A strict-correlation bound on the ground state of six electrons hopping on 8 sites of a simple cubic lattice

A finite lattice model has six spin-½ electrons, at most two per site. The sites are A (0,0,0), B (1,0,0), C (2,0,0), D (0,1,0), E (1,1,0), F (2,1,0), G (2,0,1), H (2,1,1). The softened Coulomb pair energy 120/√(r² + 1) is rounded to w = 85, 69, 60, 54, 49, 45 at squared distances r² = 1, 2, 3, 4, 5, 6. A pair on one site has w = 120. A trap 17r² around B gives the rounded site energies v = A 17, B 0, C 17, D 34, E 17, F 34, G 34, H 51. With n_i counting the particles on site i, the Hamiltonian is Ĥ = T + Σ v_i n_i + W, where W is the total repulsion and T hops with amplitude −t = −5 along the bonds AB, AD, BC, BE, CF, CG, DE, EF, FH, GH. E₀ is its lowest eigenvalue.

Bounds are rounded outwards (lower ones down, upper ones up). Gaps come from the printed numbers.

The pair energies are
    A   B   C   D   E   F   G   H
A 120  85  54  85  69  49  49  45
B     120  85  69  85  69  69  60
C         120  49  69  85  85  69
D             120  85  54  45  49
E                 120  85  60  69
F                     120  69  85
G                         120  85
H                             120

Upper bounds. Without hopping, the best configuration (list of occupied sites) is AACDFG, with repulsion 981 and site energy 153, so E₀ ≤ 1134. A trial vector from diagonalizing 3136 states of least |S_z| gives E₀ ≤ 1113.61, with ⟨n⟩ = A 1.35, B 0.50, C 0.79, D 1.00, E 0.15, F 0.72, G 1.01, H 0.47 (rounding makes them total 5.99). Gaps are relative to the 20.39 that hopping gains.

Lower bounds. For any potential u, Ĥ = (T + Σ (v_i + u_i) n_i) + (W − Σ u_i n_i). The first part describes free fermions, and is at least the sum of its lowest filled levels, which are rounded down here. The second is classical, and is at least its minimum over the 784 configurations.
1. Take u = 0. The filled levels sum to −2·3.96 + 2·14.78 + 2·15.76 = 53.16. The classical minimum is 957, at ACDFGH. So E₀ ≥ 1010.16 (gap 507%).
2. Take u = −v, which leaves bare hopping. The filled levels sum to −2·13.10 − 2·8.10 − 2·3.10 = −48.60. The classical minimum is 981 + 153 = 1134, at AACDFG. So E₀ ≥ 1085.40 (gap 138%).
3. Take the mean field of the trial occupations, Σ_{j≠i} w_ij ⟨n_j⟩ + 60⟨n_i⟩, rounded and shifted: u = (0, 74, 35, 1, 71, 20, 5, 13). The filled levels sum to 2·15.26 + 2·35.81 + 2·36.04 = 174.22. The classical minimum is 1027 − 194 = 833, at ABCDEH. So E₀ ≥ 1007.22 (gap 522%).
4. Maximize over u, which is Kohn–Sham theory with the strictly correlated functional, and round: u = (30, 53, 34, 14, 38, 19, 14, 0). The filled levels sum to 2·38.06 + 2·41.15 + 2·48.21 = 254.84. The classical minimum is 1001 − 164 = 837, at ABCDFG (tied with ABDFGH and ACDEGH). So E₀ ≥ 1091.84 (gap 107%).

Before u is rounded, mixtures of the free ground states and of the classical minima share one density, A 1.00, B 0.59, C 0.76, D 1.00, E 0.41, F 0.59, G 1.00, H 0.65 (uncertified). The gap of 21.77 has two sources: the trial vector lies 12.72 above step 4's sum of levels and 9.05 above its classical minimum. Eight of the vector's likeliest configurations are
configuration | repulsion W | Σu | W − Σu above its minimum | probability
AACDFG | 981 | 141 | 3 | 0.174
ABCDFG | 1001 | 164 | 0 | 0.165
ABCDGH | 983 | 145 | 1 | 0.105
ABDFGH | 967 | 130 | 0 | 0.089
AACDGH | 968 | 122 | 9 | 0.070
ACDEGH | 967 | 130 | 0 | 0.048
ABDFGG | 995 | 144 | 14 | 0.035
ACDEFG | 992 | 149 | 6 | 0.023

Changing the hopping, with u optimized anew and each gap relative to that hopping's gain:
t | E₀ ≥, with u = 0 | E₀ ≥, best u | E₀ ≤ | gap
2 | 1022.4 | 1118.90 | 1129.09 | 208%
5 | 1010.1 | 1091.84 | 1113.61 | 107%
15 | 935.7 | 1001.68 | 1039.15 | 40%
50 | 609.7 | 677.10 | 724.39 | 12%
200 | −841.2 | −765.97 | −715.50 | 2.7%